The anatomy of a DQG certificate for HBN⁻ with B–H at 1.4 Å, (10e, 9o)

The model geometry is linear, with these bond lengths in Å: B–N 1.26; B–H 1.20. From there B–H is set to 1.4 Å, the pieces moving rigidly. H is the Coulomb Hamiltonian of 10 electrons in the 9 natural orbitals of a ¹A₁ CASSCF/def2-SVP solution, with 2 inner orbitals (2 a₁) kept full. This finite model is defined by its integrals in double precision, and its lower bounds say nothing about the continuum.

Orbitals (C2v labels; main atomic weights):
1 (a₁): σ(B–N); N 2s 73%, N 2p 14%
2 (a₁): σ(B–N); N 2p 62%, B 2s 26%
3 (a₁): σ(B–H); H 1s 50%, B 2p 32%
4 (b₁), 5 (b₂): π(B–N); N 2p 59%, B 2p 41%
6 (b₁), 7 (b₂): π*(B–N); B 2p 56%, N 2p 41%
8 (a₁): σ*(B–N, B–H); B 2s 52%, H 1s 33%
9 (a₁): σ*(B–N, B–H); B 2p 48%, N 2s 19%

The determinant Φ with occupations |222220000⟩ lies at −79.5850 hartree. E is H's lowest singlet eigenvalue, in millihartree (mEh) from there, and −E will be called the correlation energy. Which spin and symmetry blocks of the D, Q and G conditions carry the lower bound, and which squares hold its slack?

Energy bounds are rounded outwards (lower ones down, upper ones up). The gaps and percentages that follow come from the printed numbers, except the channels' shares in Φ and Ψ, which are rounded to add up to 100%.

⟨H⟩ is linear in the one- and two-electron density matrices (the moments), so its minimum under conditions that every state obeys is a lower bound, here certified in interval arithmetic. The minimizing moments are called the optimum. With annihilators a, occupations n = a†a and their total N, ⟨B†B⟩ ≥ 0 for any linear combination B of monomials aa (D), a†a† (Q) or a†a (G). For aaa (T1) or a†aa (T2), the three-electron terms cancel in ⟨B†B + BB†⟩ ≥ 0. T2′ is ⟨B†B + CC†⟩ ≥ 0, where C is of type a†aa and B adds single annihilators to it. The moments are spin-invariant, and obey the sum rules ⟨X(N − 10)⟩ = ⟨XS_z⟩ = 0 for X = 1 or a†a. So the 10 electrons form 15 singlet and 30 triplet pairs, and the 8 holes 10 and 18. The singlet operators are P(p,q) = (a_p↑a_q↓ + a_q↑a_p↓)/√2, P(p,p) = a_p↑a_p↓ and C(p,q) = (a†_p↑a_q↑ + a†_p↓a_q↓)/√2, and the triplets are represented by R(p,q) = a_p↑a_q↑ and M(p,q) = a†_p↑a_q↓. Each condition thus splits into a singlet and a triplet channel, which are matrices with a row for each operator.

Full CI (1,436 ¹A₁ functions) gives a state Ψ with the leading weights |222220000⟩ 0.912, |222111100⟩ 0.018, |222022000⟩ 0.014, |222200200⟩ 0.014, |220220020⟩ 0.0088, |212121010⟩ 0.0052 and occupations 1.994, 1.976, 1.968, 1.938, 1.938, 0.064, 0.064, 0.042, 0.015. Ψ proves E ≤ −136.944 and is numerically exact, so a lower bound's gap to that is its own slack. DQG gives E ≥ −151.82 in 0.3 s, a gap of 14.876 mEh, or 11% of the correlation energy.

The multipliers found write H − L = Σ w B†B, with L the bound and w ≥ 0 in mEh, up to the sum rules and the spin average. So in Φ the squares add up to −L = 151.82 mEh. These are the largest, with the leading terms of each normalized B (all such details are uncertified).
block | terms of B that annihilate Φ | its other terms | w | ⟨B†B⟩ in Φ | product
G singlet A₁ | 0.42 C(2,9) + 0.38 C(4,6) + 0.38 C(5,7) + … | 0.27 C(3,3) + 0.15 C(6,4) + 0.15 C(7,5) − 0.14 C(1,1) − 0.07 C(8,2) + … | 1563 | 0.057 | 89.1
G triplet A₁ | 0.58 M(3,8) + 0.49 M(3,9) − 0.43 M(2,8) + … | −0.09 M(8,3) − 0.07 M(6,4) − 0.07 M(7,5) − 0.05 M(9,3) + 0.03 M(8,2) + … | 642 | 0.022 | 14.1
Q singlet A₁ | 0.96 P†(1,1) + … | 0.06 P†(6,6) + 0.06 P†(7,7) − 0.01 P†(8,9) + 0.01 P†(8,8) + 0.01 P†(9,9) | 902 | 0.0078 | 7.04
G triplet A₁ | 0.47 M(2,9) − 0.46 M(1,1) − 0.40 M(3,8) + … | −0.06 M(6,4) − 0.06 M(7,5) + 0.04 M(8,3) − 0.04 M(9,2) + 0.03 M(8,2) + … | 573 | 0.011 | 6.30
That is 77% of the sum.

In Ψ they add up to the gap, and the bound would be exact if every B annihilated Ψ. These are the largest there.
block | terms of B that annihilate Φ | its other terms | w | ⟨B†B⟩ in Ψ | product
G singlet A₁ | 0.42 C(2,9) + 0.38 C(4,6) + 0.38 C(5,7) + … | 0.27 C(3,3) + 0.15 C(6,4) + 0.15 C(7,5) − 0.14 C(1,1) − 0.07 C(8,2) + … | 1563 | 0.00094 | 1.47
G singlet B₁ | 0.71 C(4,9) + 0.44 C(2,6) − 0.43 C(4,8) + … | −0.04 C(6,3) + 0.03 C(6,1) − 0.03 C(8,4) + 0.02 C(9,4) + 0.01 C(6,2) | 418 | 0.0018 | 0.752
G singlet B₂ | 0.71 C(5,9) + 0.44 C(2,7) − 0.43 C(5,8) + … | −0.04 C(7,3) + 0.03 C(7,1) − 0.03 C(8,5) + 0.02 C(9,5) + 0.01 C(7,2) | 418 | 0.0018 | 0.752
G singlet A₁ | 0.59 C(2,9) − 0.45 C(8,9) + 0.22 C(2,3) + … | −0.33 C(3,3) + 0.18 C(2,2) + 0.07 C(4,4) + 0.07 C(5,5) + … | 564 | 0.0011 | 0.620
That is 24% of the sum.

Each channel's share of those two sums, over all its squares before rounding, and the bound without it:
channel | rows | in Φ | in Ψ | E ≥ without it | factor on the gap
D singlet | 45 | 5% | 6% | −155.95 | ×1.28
D triplet | 36 | < 1% | 2% | −151.98 | ×1.01
Q singlet | 45 | 10% | 11% | −166.0 | ×1.95
Q triplet | 36 | < 1% | 8% | −154.21 | ×1.16
G singlet | 81 | 69% | 58% | −976 | ×56.4
G triplet | 81 | 16% | 15% | −165.3 | ×1.91

Without the G singlet, the optimum violates G, for example on orbitals 4, 5 [π(B–N)] and 6, 7 [π*(B–N)]. Take B₁ = a†₇↑a₅↑, B₂ = a†₄↑a₆↑ and B₃ = a†₄↓a₆↓.
rounded mean of | Ψ | optimum
B₁†B₁ = n₅↑(1−n₇↑) = n₅↑ − n₅↑n₇↑ | 0.965 | 0.738
B₂†B₂ = (1−n₄↑)n₆↑ = n₆↑ − n₄↑n₆↑ | 0.029 | 0.195
B₃†B₃ = (1−n₄↓)n₆↓ = n₆↓ − n₄↓n₆↓ | 0.029 | 0.195
B₁†B₂ = a†₅↑a₇↑a†₄↑a₆↑ = a†₄↑a†₅↑a₇↑a₆↑ | −0.049 | −0.388
B₁†B₃ = a†₅↑a₇↑a†₄↓a₆↓ = a†₄↓a†₅↑a₇↑a₆↓ | −0.080 | −0.387
B₂†B₃ = a†₆↑a₄↑a†₄↓a₆↓ = −a†₄↓a†₆↑a₆↓a₄↑ | 0.011 | −0.006
For B = B₁ + B₂ + B₃, the last column gives ⟨B†B⟩ = 0.738 + 0.195 + 0.195 − 2×0.388 − 2×0.387 − 2×0.006 = −0.434, against 0.787 in Ψ.

Without the Q singlet, the optimum violates Q, for example on orbitals 4 [π(B–N)] and 6 [π*(B–N)]. Take B₁ = a†₆↑a†₆↓ and B₂ = a†₄↑a†₄↓.
rounded mean of | Ψ | optimum
B₁†B₁ = (1−n₆↑)(1−n₆↓) = 1 − n₆↑ − n₆↓ + n₆↑n₆↓ | 0.953 | 0.949
B₂†B₂ = (1−n₄↑)(1−n₄↓) = 1 − n₄↑ − n₄↓ + n₄↑n₄↓ | 0.017 | 0.012
B₁†B₂ = a₆↓a₆↑a†₄↑a†₄↓ = a†₄↑a†₄↓a₆↓a₆↑ | −0.122 | −0.141
In the last column the cross term's size exceeds the Cauchy–Schwarz limit √(0.949×0.012) = 0.107. For B = B₁ + 5B₂, ⟨B†B⟩ = 0.949 + 25×0.012 − 10×0.141 = −0.161, against 0.158 in Ψ.

Without the G triplet, the optimum violates G, for example on orbital 1 [σ(B–N)]. For B = a†₁↑a₁↓, B†B = (1−n₁↑)n₁↓ = n₁↓ − n₁↑n₁↓ has the mean 0.001 in Ψ, but −0.003 in that optimum.

Without the D singlet, the optimum violates D, for example on orbitals 4 [π(B–N)] and 6, 7 [π*(B–N)]. Take B₁ = a₄↓a₄↑, B₂ = a₇↓a₇↑ and B₃ = a₆↓a₆↑.
rounded mean of | Ψ | optimum
B₁†B₁ = n₄↑n₄↓ | 0.955 | 0.951
B₂†B₂ = n₇↑n₇↓ | 0.018 | 0.019
B₃†B₃ = n₆↑n₆↓ | 0.018 | 0.019
B₁†B₂ = a†₄↑a†₄↓a₇↓a₇↑ | −0.012 | −0.021
B₁†B₃ = a†₄↑a†₄↓a₆↓a₆↑ | −0.122 | −0.132
B₂†B₃ = a†₇↑a†₇↓a₆↓a₆↑ | 0.004 | −0.010
For B = B₁ + 3B₂ + 5B₃, the last column gives ⟨B†B⟩ = 0.951 + 9×0.019 + 25×0.019 − 6×0.021 − 10×0.132 − 30×0.010 = −0.149, against 0.395 in Ψ.

Without the Q triplet, the optimum violates Q, for example on orbitals 2 [σ(B–N)], 4, 5 [π(B–N)], 6, 7 [π*(B–N)] and 8 [σ*(B–N, B–H)]. Take B₁ = a†₂↑a†₈↑, B₂ = a†₄↑a†₆↑ and B₃ = a†₅↑a†₇↑.
rounded mean of | Ψ | optimum
B₁†B₁ = (1−n₂↑)(1−n₈↑) = 1 − n₂↑ − n₈↑ + n₂↑n₈↑ | 0.0051 | 0.0050
B₂†B₂ = (1−n₄↑)(1−n₆↑) = 1 − n₄↑ − n₆↑ + n₄↑n₆↑ | 0.0024 | 0.0011
B₃†B₃ = (1−n₅↑)(1−n₇↑) = 1 − n₅↑ − n₇↑ + n₅↑n₇↑ | 0.0024 | 0.0011
B₁†B₂ = a₈↑a₂↑a†₄↑a†₆↑ = a†₄↑a†₆↑a₈↑a₂↑ | 0.0009 | 0.0031
B₁†B₃ = a₈↑a₂↑a†₅↑a†₇↑ = a†₅↑a†₇↑a₈↑a₂↑ | 0.0009 | 0.0031
B₂†B₃ = a₆↑a₄↑a†₅↑a†₇↑ = a†₅↑a†₇↑a₆↑a₄↑ | −0.0007 | −0.0011
For B = B₁ − B₂ − B₃, the last column gives ⟨B†B⟩ = 0.0050 + 0.0011 + 0.0011 − 2×0.0031 − 2×0.0031 − 2×0.0011 = −0.0074, against 0.0049 in Ψ.

Dropping a single symmetry block of G gives these lower bounds, and factors on the gap.
symmetry | rows | singlet | triplet
A₁ | 33 | −973 (×56.2) | −164.8 (×1.87)
A₂ | 8 | −155.97 (×1.28) | −151.84 (×1.00)
B₁ | 20 | −160.0 (×1.55) | −151.87 (×1.00)
B₂ | 20 | −160.0 (×1.55) | −151.87 (×1.00)

Adding three-index channels to DQG, one at a time:
added | rows | E ≥ | gap closed | seconds
T1 doublet | 240 | −144.18 | 51% | 0.5
T1 quartet | 84 | −150.54 | 8.6% | 0.3
T2′ doublet | 738 | −137.915 | 93% | 3.1
T2′ quartet | 324 | −144.02 | 52% | 0.6
all four | 1386 | −137.915 | 93% | 4.2